A copper complex with 4 nuclei, in a field

An electron spin 1/2 has H = 100 Sᶻ + Σ A S·I (model values, MHz) with 1 × ⁶³Cu (I = 3/2, A = 60), 1 × ¹⁴N (I = 1, A = −6) and 2 × ³¹P (I = 1/2, A = −50). Bound the lowest energy E at M = Sᶻ + Σ Iᶻ = 0 and 2.

Bounds are rounded outwards (lower ones down, upper ones up), and the pieces' minima and the coefficients in Hψ/ψ are rounded down. Gains and percentages come from the printed bounds.

A star of bonds has no sign problem, so by Perron–Frobenius each group's total spin K is maximal in the lowest state, K = (3/2, 1, 1). Give each a piece A S·K + βSᶻ − μm, with m = Sᶻ + Kᶻ. These sum to H − μM if Σβ = 100 + 2μ, and then E ≥ μM + the sum of their minima. Their lower Breit–Rabi levels are −A/4 − μm − ½√(A²(K+½)² + 2Aβm + β²), or AK/2 ± β/2 − μm in the stretched states m = ±(K+½). With μ = 0, β = (100, 0, 0) gives E ≥ −110.394 − 3.000 − 25.000 = −138.394 at every M.

Barta's bound is E ≥ min Hψ/ψ for any ψ > 0, with the off-diagonal elements made negative. View a group as 2K qubits with n up, and take ψ = Π zⁿ. To the diagonal energy, flip-flops add −Σ|A|z(2K − n)/2 with the electron up, and −Σ|A|n/(2z) with it down.

M = 0. The basis state Sᶻ = −1/2, Kᶻ = (3/2, 0, −1) gives E ≤ −(100 + 60×3/2 + 50×1)/2 = −120. With μ = 1.6 the minima are:
  A = 60, β = 90, at m = 1: −15 − 1.6 − ½√(120² + 10800 + 90²) ≥ −107.842
  A = −6, β = 8.2, at m = −1/2: 1.5 + 0.8 − ½√(9² + 49.2 + 8.2²) ≥ −4.726
  A = −50, β = 5, at m = −1/2: 12.5 + 0.8 − ½√(75² + 250 + 5²) ≥ −25.106
So E ≥ −107.842 − 4.726 − 25.106 = −137.674. With z = (1.67, 1.67, 1.05), Hψ/ψ is at least:
  electron up, Σn = 3: −179.82 + 80.1n₁ + 2.01n₂ + 1.25n₃, least at (0, 1, 2): −175.31
  electron down, Σn = 4: −33 − 47.965n₁ + 1.203n₂ + 1.19n₃, least at (3, 0, 1): −175.705
So E ≥ −175.705 by Barta. Diagonalizing 16 states certifies [−133.9010, −133.9009], with ⟨Kᶻ⟩ ≈ (1.38, −0.001, −0.95).

M = 2. The basis state Sᶻ = −1/2, Kᶻ = (3/2, 1, 0) gives E ≤ −(100 + 60×3/2 − 6×1)/2 = −92. With μ = 16 the minima are:
  A = 60, β = 50, at m = 1: −15 − 16 − ½√(120² + 6000 + 50²) ≥ −106.664
  A = −6, β = 21, at m = 3/2 (stretched): −3 + 10.5 − 24 ≥ −16.500
  A = −50, β = 61, at m = 1/2: 12.5 − 8 − ½√(75² − 3050 + 61²) ≥ −35.174
So E ≥ −106.664 − 16.500 − 35.174 + 32 = −126.338. With z = (2.37, 34.7, 5.04), Hψ/ψ is at least:
  electron up, Σn = 5: −640.5 + 101.1n₁ + 101.1n₂ + 101n₃, least at (3, 0, 2): −135.2
  electron down, Σn = 6: −33 − 42.659n₁ + 2.913n₂ + 20.039n₃, least at (3, 2, 1): −135.112
So E ≥ −135.2 by Barta. Diagonalizing 9 states certifies [−115.3179, −115.3178], with ⟨Kᶻ⟩ ≈ (1.33, 1.00, 0.05).

Each bound's distance from the upper end of E's enclosure, relative to that end's gain below the basis state. The last two bounds optimize a log ψ that is quadratic in the n's:
M | gain | pieces | Barta | quadratic, lower | quadratic, upper
0 | 13.9009 | 27% | 301% | −134.94 (7.5%) | −133.8938 (0.051%)
2 | 23.3178 | 47% | 85% | −115.3179 (<0.01%) | −115.3178 (<0.01%)